Weighted cluster bounds for the Kondo–Hubbard model on the comb at n = 2/3

Spin-½ electrons move on an infinite one-dimensional lattice with sites A and B in each cell. Each site i also has a localized spin ½, labelled i′. Each cell's bonds, with the far end's cell offset in brackets, are of two types:
  α (backbone): A–A(1), with t = 1
  β (teeth): A–B, with t = 1.5
Coordination numbers are 3 for A, and 1 for B.

  H = −Σ_bonds t T_ij + Σ_sites [U d_i + J_K S_i·S_i′],

with T_ij = Σ_σ (c†_iσ c_jσ + h.c.), n_i = n_i↑ + n_i↓, d_i = n_i↑ n_i↓ and S_i the spin at i. Here U = 2 and J_K = −2. There are n = 2/3 electrons per site, or 4/3 per cell, and e is the ground-state energy per site. How well do clusters of 2 to 5 sites, and stars, bound e from below?

Bounds are rounded outwards (lower ones down, upper ones up), and levels are rounded down unless marked “about”. Unless stated otherwise, gaps and percentages come from the printed numbers.

Single bonds. Sharing each site's terms equally among its bonds writes H − μ Σ n_i, with μ = −1.5, as a sum of two-site operators h.
  α, 1 per cell (1 = A, 2 = A): h = −T_12 − (2/3)(S_1·S_1′ + S_2·S_2′) + (2/3)(d_1 + d_2) + 0.5(n_1 + n_2). With N = 0 to 4 electrons the lowest levels are 0, −2/3, 4/3 − (2/3)√10 ≥ −0.7749, 1 and 10/3.
  β, 1 per cell (1 = A, 2 = B): h = −1.5 T_12 − (2/3) S_1·S_1′ + (2/3) d_1 − 2 S_2·S_2′ + 2 d_2 + 0.5 n_1 + 1.5 n_2. The levels are 0, 2/3 − (1/6)√85 ≥ −0.8700, −0.8637, 4 − (1/6)√145 ≥ 1.9930 and 20/3.
A cell has ⟨Σ n_i⟩ = 4/3, so e ≥ [−0.7749 − 0.87 − 1.5 × 4/3]/2 ≥ −1.8225.

Stars. Give each site its own terms, with μ = −0.2, and half of each of its bonds. Its neighbours then enter through a single orbital 2, with hopping ½√(Σt²).
  A: Σt² = 2 × 1² + 1.5², so h = −√1.0625 T_12 − 2 S_1·S_1′ + 2 d_1 + 0.2 n_1, with lowest levels 0, −0.15 − 0.05√434 ≥ −1.1917, −1.7662, 1.05 − 0.05√1154 ≥ −0.6486 and 2.4 for N = 0 to 4.
  B: Σt² = 1.5², so h = −0.75 T_12 − 2 S_1·S_1′ + 2 d_1 + 0.2 n_1, with lowest levels 0, −0.15 − 0.15√26 ≥ −0.9149, −1.2838, 1.05 − 0.15√106 ≥ −0.4944 and 2.4 for N = 0 to 4.
So e ≥ [−1.7662 − 1.2838 − 0.2 × 4/3]/2 ≥ −1.6584.

Upper bounds come from trial states. Uncorrelated sites, filled at random so as to minimize just the on-site terms, have energy −1/3. A Fermi sea among frozen local spins in a tripled cell (a net spin of 0.33 per site, densities that differ by up to 0.25 on equivalent sites) gives e ≤ −1.2655. Matrix-product states of bond dimension 16, 40 and 100 give e ≤ −1.3084, −1.3171 and −1.3194. A gap is the distance from a lower bound to −1.3194, relative to the energy −1/3 + 1.3194 ≈ 0.9861 gained over the uncorrelated sites.

Anderson's clusters. Averaging a ground state over the lattice's symmetries keeps its energy and gives equivalent terms equal means. So if a cluster operator h has the same total coefficient, for each type of term, as one cell of H − μ Σ n_i, then 2e − (4/3)μ = ⟨h⟩, which is at least the lowest level λ of h over all sectors of particle number and Sᶻ. Each bound has its own best μ, and a cluster's means refer to a mixture of the lowest states of h with the right density. The table gives the lower bound on e when each total is shared equally, and when the shares are optimized. Sites are named by position, so B1 is site B of cell 1.
row | sites | shape | bonds | largest sector | equal weights | optimized | gap | seconds
(a) | A0 B0 A1 | path | 1α 1β | 56 | −1.7102 | −1.6240 | 31% | <0.1
(b) | A0 B0 A1 B1 | path | 1α 2β | 346 | −1.5022 | −1.5022 | 19% | 0.1
(c) | A0 A1 B1 A2 | star | 2α 1β | 346 | −1.5982 | −1.4356 | 12% | 0.3
(d) | A0 B0 A1 B1 A2 | tree | 2α 2β | 2252 | −1.4889 | −1.4047 | 8.7% | 5
Optimized, (c) with 4 sites beats every equal-weight row.

Number the sites as listed, from 1. Row (a) has bonds α 13, β 12. Its optimized weights, at μ = −0.34, round to
  h = −T_13 − 1.5 T_12 − 1.93 S_1·S_1′ − 0.07 S_3·S_3′ − 2 S_2·S_2′ + 1.82 d_1 + 0.18 d_3 + 2 d_2 + 0.51 n_1 − 0.17 n_3 + 0.34 n_2.
With 0, 1, 2, … electrons the lowest levels are about 0.00, −1.88, −2.795, −2.794, −2.22, 0.92, 5.36. The proved minimum gives e ≥ [−2.7946 − 0.34 × 4/3]/2 ≥ −1.6240.

Row (c) has bonds α 12 24, β 23. In its certificate, at μ = −0.57, h is the sum over rows of the coefficient times the average of the operators.
operators | equal share | mean at equal shares (uncertified) | optimized coefficient, rounded
S_i·S_i′ on A, total −2:
  S_1·S_1′, S_4·S_4′ | 2/3 | 0.11 | 0
  S_2·S_2′ | 1/3 | 0.06 | −2
d_i on A, total 2:
  d_1, d_4 | 2/3 | 0.01 | 0
  d_2 | 1/3 | 0.22 | 2
n_i on A, total 0.57:
  n_1, n_4 | 2/3 | 0.50 | 0
  n_2 | 1/3 | 1.00 | 0.57
The terms that leave no choice add −(T_12 + T_24)/2 − 1.5 T_23 − 2 S_3·S_3′ + 2 d_3 + 0.57 n_3.
The levels are about 0.00, −1.59, −2.111, −2.111, −2.111, −2.01, −1.60, 1.65, 6.28. The proved minimum gives e ≥ [−2.1113 − 0.57 × 4/3]/2 ≥ −1.4357. A separate certificate, not shown, has less rounded coefficients, and its own minimum over all particle numbers gives −1.4356. Equal weights let ⟨n_2⟩ exceed ⟨n_1⟩ by 0.50, and the optimum brings both to about 0.73.

Reweighting (c) gains 0.1626, or 58% of its gap at equal weights. By the unrounded bounds of separate runs, reweighting only d_i gives 79% of that gain, only n_i gives 33% and only S_i·S_i′ gives 3%. Reweighting all but d_i gives 70%, all but n_i gives 83% and all but S_i·S_i′ gives 79%.

The gap 0.1162 of (c) splits among the terms of H by the difference of their uncertified means:
term | coefficient per site | mean in the bound | in the best trial state | part of the gap
T_ij on α bonds | −0.5 | 0.893 | 0.708 | 0.093
T_ij on β bonds | −0.75 | 1.211 | 1.141 | 0.053
S_i·S_i′ on A | −1 | 0.096 | 0.101 | −0.005
d_i on A | 1 | 0.086 | 0.084 | −0.002
S_i·S_i′ on B | −1 | 0.110 | 0.125 | −0.015
d_i on B | 1 | 0.039 | 0.031 | −0.008

Result: −1.4047 ≤ e ≤ −1.3194, a gap of 8.7%. The lower bound comes from row (d), by a separate certificate that is not shown. The best mean-field energy found, −1.2655, is too high by 0.0539 to 0.1392.